Casimir inequalities for the spin-½ Heisenberg distorted diamond chain

Each cell n ∈ ℤ has spins aₙ, bₙ and cₙ of length ½ (ħ = 1), and

H = Σₙ [4 (aₙ·bₙ + cₙ·aₙ₊₁) + 2 bₙ·cₙ + aₙ·cₙ + bₙ·aₙ₊₁].

Bound the ground-state energy per cell, e, in exact rationals by adding angular momenta.

Bounds and percentage ranges are rounded outwards (lower ends down, upper ends up), but a fraction's decimal after ≈ is rounded to the nearest. The gap and percentages come from the printed bounds.

Averaged over n, let x = ⟨aₙ·bₙ + cₙ·aₙ₊₁⟩/2, y = ⟨bₙ·cₙ⟩ and z = ⟨aₙ·cₙ + bₙ·aₙ₊₁⟩/2, so that e = 8x + 2y + 2z. A block here is two groups of spins, with one coupling inside each and one between them. The pairs in a group of total length A add up to [A(A + 1) − Σs(s + 1)]/2, and groups of lengths A ≥ B have a scalar product in [−B(A + 1), AB]. A block's lowest level, averaged over its images under the lattice's symmetries, is a linear inequality on the means, and a linear program combines these.

Single bonds give x ≥ −3/4, y ≥ −3/4 and z ≥ −3/4, so e ≥ −6 − 3/2 − 3/2 = −9.

Blocks of three spins:
- a₂·(c₁ + b₂) ≥ −½×(1 + 1), so x ≥ −1/2 (the last optimum had −3/4).
- (a₁ + b₁ + c₁)² ≥ 3/4 (spin ½ or more) puts its three pairs' sum at or above (3/4 − 3×3/4)/2, so x + y + z ≥ −3/4 (was −9/4).
Then e = 6x + 2(x + y + z) ≥ −3 − 3/2 = −9/2 = −4.5. An optimal point is x = −1/2, y = −1/2, z = 1/4. Such blocks of four, five or six gain nothing in x, y and z alone.

All two-group blocks of up to six among seven consecutive spins (ordered a₁, b₁, c₁, a₂, …), with 12 unknowns, stay at −9/2.

From above, take products of blocks in which two groups at full length are coupled to their least total spin. The projection theorem gives the moments, and a bond between blocks has their product. Periods of 1, 2 and 3 cells were searched.
- Single spins, repeated every cell: point a₁ up and b₁, c₁ down. Then x = −1/4, y = 1/4 and z = −1/4, so e ≤ −2.
- Pairs, repeated every two cells: couple a₁ with b₁ to a singlet, so that ⟨a₁·b₁⟩ = −3/4; likewise c₁ with a₂; likewise b₂ with c₂. Then x = (−2×3/4 + 2×0)/4 = −3/8, y = (0 − 3/4)/2 = −3/8 and z = 0, so e ≤ −15/4 = −3.75.
- Up to five spins, repeated every two cells: couple c₁ + b₂ (spin 1) with a₂ to total spin ½, pointing down, so that, for example, ⟨c₁·a₂⟩ = −1/2, ⟨cᶻ₁⟩ = −1/3 and ⟨aᶻ₂⟩ = 1/6; likewise c₂ + b₃ with a₃, pointing up. Then x = −1/2, y = −1/9 and z = 1/18, so e ≤ −37/9 ≈ −4.1111.

Numerically, weighted clusters of 13 spins certify e ≥ −4.300 (1 s for the best cluster tried), and a matrix-product state of bond dimension 32 certifies e ≤ −4.280 (1 s). The gap between the rational bounds −9/2 and −37/9 is 0.389, about 9.1% of |e| ≈ 4.280. By the numerical bounds, the rational lower bound's own error is 51 to 57% of that gap.

The matrix-product state has x = −0.4901, y = −0.2822 and z = 0.1025 (uncertified). Its excess over −9/2 is the sum of each inequality's slack times its multiplier:

inequality | slack | multiplier | product
x ≥ −1/2 | 0.0099 | 6 | 0.0594
x + y + z ≥ −3/4 | 0.0802 | 2 | 0.1604

These products, from the rounded means, add up to 0.2198.

With coupling J on the z bonds, e = 8x + 2y + 2Jz. Other blocks then matter too:
- b₁·(a₁ + c₁) ≥ −½×(1 + 1), so x + y ≥ −1.
- a₂·(b₁ + c₁ + b₂) ≥ −½×(3/2 + 1), so 2x + z ≥ −5/4.
- a₂·(b₁ + c₁ + b₂ + c₂) ≥ −½×(2 + 1), so x + z ≥ −3/4.
- a₂·(b₁ + c₂) ≥ −½×(1 + 1), so z ≥ −1/2.

J | optimal x, y, z | e ≥
0 to 1 | −1/2, −1/2, 1/4 | −5 + (1/2)J
1 to 4 | −1/2, 0, −1/4 | −4 − (1/2)J
4 to 16 | −1/4, 0, −1/2 | −2 − J